A three-state model of the dipole moment μ_z of triplet HOS⁺, bounded by hand

HOS⁺ lies in the yz plane, with z pointing from O to S and H on the +y side. It has O–H = 0.99 Å, O–S = 1.55 Å and ∠HOS = 124°. Take the Coulomb Hamiltonian Ĥ of 10 electrons (14 more are frozen) in 8 orbitals: 7a′² 8a′² 2a″² 9a′² 10a′¹ 3a″¹ of Hartree–Fock (ROHF) in cc-pVDZ, and the 2 virtual combinations closest to the STO-3G space. A is the dipole moment μ_z, Σqz over all charges q, about the centre of nuclear charge (in D).

Keep only the ROHF determinant Φ and the normalized parts 2a″ 9a′ → 3a″ 11a′ of ĤΦ and 2a″ → 3a″ of AΦ. In that order, rounding defines a finite model. With rows separated by semicolons, the energy above Φ's, in 0.01 Eh, is
H = [0, 8, 0; 8, 99, −17; 0, −17, 31],
and A = 0.598 + 0.1B, with
B = [0, 0, 23; 0, −74, 32; 23, 32, −58].
Enclose ⟨B⟩ in the lowest eigenvector ψ of H, whose eigenvalue is E₀. Bounds are rounded outwards.

The bounds on s² and 2sΔ, and the second proof's energy U, are rounded up before they are used. Widths and the percentage come from the printed numbers.

Without its first row and column, H has Gershgorin discs that start at 99 − 17 = 82 and 31 − 17 = 14. By interlacing, its second eigenvalue is at least β = 14. The discs of B give −113 ≤ B ≤ 23. A trial vector with mean energy U and variance σ² is within an angle of ψ whose sine s obeys s² ≤ σ²/(σ² + (β − U)²). If B has mean b and variance Δ² in it, splitting ψ along and across it gives b − 2sΔ − s²(b + 113) ≤ ⟨B⟩ ≤ b + 2sΔ + s²(23 − b).

Φ itself has U = b = 0, σ² = 8² = 64 and Δ² = 23² = 529. So s² ≤ 64/(64 + 14²) ≈ 0.247, 2sΔ ≤ 22.9, and ⟨B⟩ lies in [−51, 29].

First-order perturbation theory gives (1, −8/99, 0/31), and 20 times that rounds to v = (20, −2, 0). Then v·v = 404, Hv = (−16, −38, 34) and Bv = (0, 148, 396), so U = −244/404 ≈ −0.60396, σ² = 2856/404 − U² ≈ 6.7045, b = −296/404 ≈ −0.733 and Δ² = 178720/404 − b² ≈ 441.8. So s² ≤ 6.7045/(6.7045 + 14.604²) ≈ 0.0305, 2sΔ ≤ 7.35, and ⟨B⟩ lies in [−12, 8].

Correcting each entry but the first by its residual over H_ii − U gives (20, −2 + 39.2/99.6, −34/31.6), and 5 times that rounds to v = (100, −8, −5). Then v·v = 10089, Hv = (−64, 93, −19) and Bv = (−115, 432, 2334), so U = −7049/10089 ≈ −0.698682, σ² = 13106/10089 − U² ≈ 0.81088, b = −26626/10089 ≈ −2.639 and Δ² = 5647405/10089 − b² ≈ 552.8. So s² ≤ 0.81088/(0.81088 + 14.699²) ≈ 0.00374, 2sΔ ≤ 2.88, and ⟨B⟩ lies in [−6.0, 0.4].

Correcting each entry but the first by its residual over H_ii − U gives (100, −8 − 87.4/99.7, −5 + 22.5/31.7), and 5 times that rounds to v = (500, −44, −21). Then v·v = 252377, Hv = (−352, 1, 97) and Bv = (−483, 2584, 11310), so U = −178081/252377 ≈ −0.7056150, σ² = 133314/252377 − U² ≈ 0.030341, b = −592706/252377 ≈ −2.348 and Δ² = 134826445/252377 − b² ≈ 528.7. So s² ≤ 0.030341/(0.030341 + 14.706²) ≈ 0.000141, 2sΔ ≤ 0.547, and ⟨B⟩ lies in [−3.0, −1.7].

A second proof needs no gap. If H + λB − L is positive, its mean in ψ gives λ⟨B⟩ ≥ L − E₀ ≥ L − U, with U = −0.70561 from the last v. Each L is just under the lowest eigenvalue of H + λB, found numerically, at the best of 12 round λ of each sign. For λ = 0.005 and L = −0.71992 that matrix is [0.71992, 8, 0.115; 8, 99.34992, −16.84; 0.115, −16.84, 31.42992]. Eliminating from the last row up, exactly but shown rounded, leaves [0.719499, 8.061616; 8.061616, 90.327129], and finally 0.719499 − 8.061616²/90.327129 ≈ 7×10⁻⁶. All pivots are positive, so ⟨B⟩ ≥ (−0.71992 + 0.70561)/0.005 = −2.862.

For λ = −0.005 and L = −0.694 that matrix is [0.694, 8, −0.115; 8, 100.064, −17.16; −0.115, −17.16, 31.984]. Eliminating from the last row up, exactly but shown rounded, leaves [0.693587, 7.9383; 7.9383, 90.857347], and finally 0.693587 − 7.9383²/90.857347 ≈ 9×10⁻⁶. All pivots are positive, so ⟨B⟩ ≤ (−0.694 + 0.70561)/(−0.005) = −2.322.

The second proof's interval is 2.4 times narrower than the first proof's best. Together they put ⟨B⟩ in [−2.862, −2.322], and this model's ⟨A⟩ in [0.3118, 0.3658] D. Diagonalization (uncertified) gives E₀ = −0.70647, a second eigenvalue of 27.1 against β = 14, and ⟨B⟩ = −2.592, of whose size the width is 21%. With all ³A″ states of these orbitals, ⟨A⟩ would be 0.16; the bounds cover neither the truncation nor the rounding.